Ground state of 7 logarithmic charges on the real line beside 1 fixed charge

7 classical unit charges move on the real line, with the pair energy −ln|x − x′|. Each also has the energy U(x) = x²/2 − 3x − 5 ln|x|, from a displaced harmonic trap and a charge 5 fixed at 0. Find the lowest energy E₀, and how many charges lie on each side of 0.

Bounds, including the cost of any other n, are rounded outwards (lower ones down, upper ones up). Gaps come from the printed bounds.

With the order fixed, and the number n of charges left of 0, every term is convex, so the energy lies above its tangent plane and a stationary point is that sector's minimum. Following Stieltjes, let y = Π(x − x_i). The force on x_i from the other mobile charges is y″/(2y′), and must equal U′ = x − 3 − 5/x. So xy″ + (−2x² + 6x + 10)y′ vanishes at all 7 zeros of y, and is a multiple of y. The leading power fixes the factor as −14x + λ, with λ still free.

Moving −14xy to the left leaves a tridiagonal eigenvalue problem for λ:
1 ↦ 14x
x ↦ 12x² + 6x + 10
x² ↦ 10x³ + 12x² + 22x
x³ ↦ 8x⁴ + 18x³ + 36x²
x⁴ ↦ 6x⁵ + 24x⁴ + 52x³
x⁵ ↦ 4x⁶ + 30x⁵ + 70x⁴
x⁶ ↦ 2x⁷ + 36x⁶ + 90x⁵
x⁷ ↦ 42x⁷ + 112x⁶
The leading minors of λ minus this matrix, by the three-term recursion, are
λ
λ² − 6λ − 140
λ³ − 18λ² − 332λ + 1680
λ⁴ − 36λ³ − 368λ² + 9816λ + 20160
λ⁵ − 60λ⁴ + 80λ³ + 26136λ² − 77312λ − 1182720
λ⁶ − 90λ⁵ + 1460λ⁴ + 38856λ³ − 706832λ² − 2986080λ + 27014400
λ⁷ − 126λ⁶ + 4340λ⁵ + 7896λ⁴ − 2134448λ³ + 13050912λ² + 162345600λ − 546739200
λ⁸ − 168λ⁷ + 9408λ⁶ − 154224λ⁵ − 2793120λ⁴ + 93993984λ³ − 227462336λ² − 6696372480λ + 16911820800

The last has 8 real roots. Each gives a y with a different n, as isolating its zeros in interval arithmetic shows, so every sector is covered. Σx and E use the unrounded zeros.
λ | Σx | zeros | n | E, at least
−18.598 | 30.299 | 2.102, 2.867, 3.58, 4.283, 5.006, 5.781, 6.68 | 0 | −77.400106
−8.267 | 25.133 | −1.472, 2.446, 3.261, 4.021, 4.782, 5.586, 6.51 | 1 | −72.4020
2.515 | 19.742 | −1.853, −1.107, 2.821, 3.692, 4.513, 5.359, 6.316 | 2 | −63.7131
13.8 | 14.1 | −2.149, −1.45, −0.881, 3.234, 4.174, 5.085, 6.088 | 3 | −51.4018
25.609 | 8.196 | −2.405, −1.73, −1.19, −0.725, 3.697, 4.736, 5.812 | 4 | −35.4278
37.947 | 2.027 | −2.634, −1.975, −1.45, −1.002, −0.61, 4.239, 5.458 | 5 | −15.6855
50.809 | −4.405 | −2.846, −2.198, −1.682, −1.243, −0.86, −0.522, 4.947 | 6 | 7.9937
64.185 | −11.092 | −3.044, −2.406, −1.896, −1.462, −1.082, −0.749, −0.454 | 7 | 35.8809
Each sector attains its E, so −77.400106 ≤ E₀ ≤ −77.400105, with n = 0. Any other n costs at least 4.9 more. For n = 0, y ≈ x⁷ − 30.30x⁶ + 385.6x⁵ − 2668x⁴ + 10835x³ − 25777x² + 33222x − 17864.

Cluster bounds, for comparison. Averaging over all subsets of m charges, E is 42/(m(m − 1)) times the mean energy of a subset in the weaker field tU, with t = (m − 1)/6. The same equation gives a subset's minimum. The last column is the gap per pair, relative to the unit coupling.
m | t | best positions | minimum | factor | lower bound | gap
2 | 1/6 | 2.804, 5.836 | −4.26502 | 21 | −89.566 | 58%
3 | 1/3 | 2.501, 4.282, 6.191 | −12.00723 | 7 | −84.051 | 32%
4 | 1/2 | 2.339, 3.641, 4.94, 6.387 | −23.22249 | 7/2 | −81.279 | 18%
5 | 2/3 | 2.234, 3.277, 4.283, 5.328, 6.516 | −37.87412 | 21/10 | −79.536 | 10%
6 | 5/6 | 2.159, 3.038, 3.869, 4.704, 5.59, 6.608 | −55.93864 | 7/5 | −78.315 | 4.4%